Weighted cluster bounds for the Kondo–Hubbard model on the chain at n = 5/6

Spin-½ electrons move on an infinite one-dimensional lattice. Each site i also has a localized spin ½, labelled i′. The bonds are j–(j+1). Each site has two bonds.

  H = −Σ_bonds t T_ij + Σ_sites [U d_i + J_K S_i·S_i′],

with T_ij = Σ_σ (c†_iσ c_jσ + h.c.), n_i = n_i↑ + n_i↓, d_i = n_i↑ n_i↓ and S_i the spin at i. Here t = 1, U = 4 and J_K = −2. There are n = 5/6 electrons per site, and e is the ground-state energy per site. How well do clusters of 2 to 5 sites, and stars, bound e from below?

Bounds are rounded outwards (lower ones down, upper ones up), and levels are rounded down unless marked “about”. Unless stated otherwise, gaps and percentages come from the printed numbers.

Single bonds. Sharing each site's terms equally among its bonds writes H as a sum of two-site operators h.
  1 per cell: h = −T_12 − (S_1·S_1′ + S_2·S_2′) + 2(d_1 + d_2). With N = 0 to 4 electrons the lowest levels are 0, −1.25, −1.4607, 0.75 and 4.
A bond holds N = 5/3 on average, and the cheapest mixture has N = 1 and 2, with weights 1/3 and 2/3, so e ≥ 1/3 × (−1.25) + 2/3 × (−1.4607) ≥ −1.3905.

Stars. Give each site its own terms, with μ = 0.5, and half of each of its bonds. Its neighbours then enter through a single orbital 2, with hopping ½√(Σt²).
  Σt² = 2 × 1², so h = −√0.5 T_12 − 2 S_1·S_1′ + 4 d_1 − 0.5 n_1, with lowest levels 0, −0.5 − 0.5√3 ≥ −1.3661, −1.6627, 1 − 1.5√2 ≥ −1.1214 and 3 for N = 0 to 4.
So e ≥ −1.6627 + 0.5 × 5/6 ≥ −1.2461.

Upper bounds come from trial states. Uncorrelated sites, filled at random so as to minimize just the on-site terms, have energy −5/12. A Fermi sea among frozen local spins (hardly any net spin) gives e ≤ −0.8951. Matrix-product states of bond dimension 16, 40 and 100 give e ≤ −0.9994, −1.0086 and −1.0099. A gap is the distance from a lower bound to −1.0099, relative to the energy −5/12 + 1.0099 ≈ 0.5932 gained over the uncorrelated sites.

Anderson's clusters. Averaging a ground state over the lattice's symmetries keeps its energy and gives equivalent terms equal means. So if a cluster operator h has the same total coefficient, for each type of term, as one cell of H − μ Σ n_i, then e − (5/6)μ = ⟨h⟩, which is at least the lowest level λ of h over all sectors of particle number and Sᶻ. Each bound has its own best μ, and a cluster's means refer to a mixture of the lowest states of h with the right density. The table gives the lower bound on e when each total is shared equally, and when the shares are optimized.
row | sites | bonds | largest sector | equal weights | optimized | gap | seconds
(a) | 0 1 2 | 2 | 56 | −1.1942 | −1.1606 | 25% | <0.1
(b) | 0 1 2 3 | 3 | 346 | −1.1365 | −1.0958 | 14% | 0.3
(c) | 0 1 2 3 4 | 4 | 2252 | −1.1207 | −1.0710 | 10% | 2
Optimized, (b) with 4 sites beats every equal-weight row.

Number the sites as listed, from 1. Row (a) has bonds 12 23. Its optimized weights, at μ = 0.34, round to
  h = −(T_12 + T_23)/2 − 0.69(S_1·S_1′ + S_3·S_3′)/2 − 1.31 S_2·S_2′ + 1.81(d_1 + d_3)/2 + 2.19 d_2 − 0.17(n_1 + n_3)/2 − 0.17 n_2.
With 0, 1, 2, … electrons the lowest levels are about 0.00, −1.06, −1.443, −1.445, −0.62, 0.68, 3.32. The proved minimum gives e ≥ −1.4449 + 0.34 × 5/6 ≥ −1.1616. A separate certificate, not shown, has less rounded coefficients, and its own minimum over all particle numbers gives −1.1606.

Row (b) has bonds 12 23 34. Its optimized weights, at μ = 0.29, round to
  h = −0.54(T_12 + T_34)/2 − 0.46 T_23 − 0.32(S_1·S_1′ + S_4·S_4′)/2 − 1.68(S_2·S_2′ + S_3·S_3′)/2 + 1.08(d_1 + d_4)/2 + 2.92(d_2 + d_3)/2 − 0.14(n_1 + n_4)/2 − 0.15(n_2 + n_3)/2.
The levels are about 0.00, −0.84, −1.22, −1.338, −1.337, −0.80, −0.20, 1.32, 3.42. The proved minimum gives e ≥ −1.3376 + 0.29 × 5/6 ≥ −1.0960. A separate certificate with less rounded coefficients gives −1.0958.

Row (c) has bonds 12 23 34 45. In its certificate, at μ = 0.39, h is the sum over rows of the coefficient times the average of the operators.
operators | equal share | mean at equal shares (uncertified) | optimized coefficient, rounded
T_ij, total −1:
  T_12, T_45 | 1/2 | 1.10 | −0.3
  T_23, T_34 | 1/2 | 0.94 | −0.7
S_i·S_i′, total −2:
  S_1·S_1′, S_5·S_5′ | 2/5 | 0.19 | −0.19
  S_2·S_2′, S_4·S_4′ | 2/5 | 0.15 | −1.08
  S_3·S_3′ | 1/5 | 0.12 | −0.73
d_i, total 4:
  d_1, d_5 | 2/5 | 0.04 | 0.54
  d_2, d_4 | 2/5 | 0.07 | 2.04
  d_3 | 1/5 | 0.05 | 1.42
n_i, total −0.39:
  n_1, n_5 | 2/5 | 0.88 | −0.1
  n_2, n_4 | 2/5 | 0.85 | −0.18
  n_3 | 1/5 | 0.71 | −0.11
The levels are about 0.00, −0.77, −1.16, −1.33, −1.396, −1.396, −1.13, −0.82, 0.15, 1.40, 3.22. The proved minimum gives e ≥ −1.3963 + 0.39 × 5/6 = −1.0713. A separate certificate with less rounded coefficients gives −1.0710. Equal weights let ⟨n_1⟩ exceed ⟨n_3⟩ by 0.17, and the optimum brings both to about 0.83.

Reweighting (c) gains 0.0497, or 45% of its gap at equal weights. By the unrounded bounds of separate runs, reweighting only S_i·S_i′ gives 29% of that gain, only d_i gives 15%, only n_i gives 12% and only T_ij gives 9%. Reweighting all but S_i·S_i′ gives 81%, all but d_i gives 55%, all but n_i gives 98% and all but T_ij gives 48%.

The gap 0.0611 of (c) splits among the terms of H by the difference of their uncertified means:
term | coefficient per site | mean in the bound | in the best trial state | part of the gap
T_ij | −1 | 0.9592 | 0.8769 | 0.082
S_i·S_i′ | −2 | 0.1623 | 0.1654 | −0.006
d_i | 4 | 0.0532 | 0.0494 | −0.015

Result: −1.0710 ≤ e ≤ −1.0099, a gap of 10%. The lower bound comes from the separate certificate for row (c). The best mean-field energy found, −0.8951, is too high by 0.1148 to 0.1759.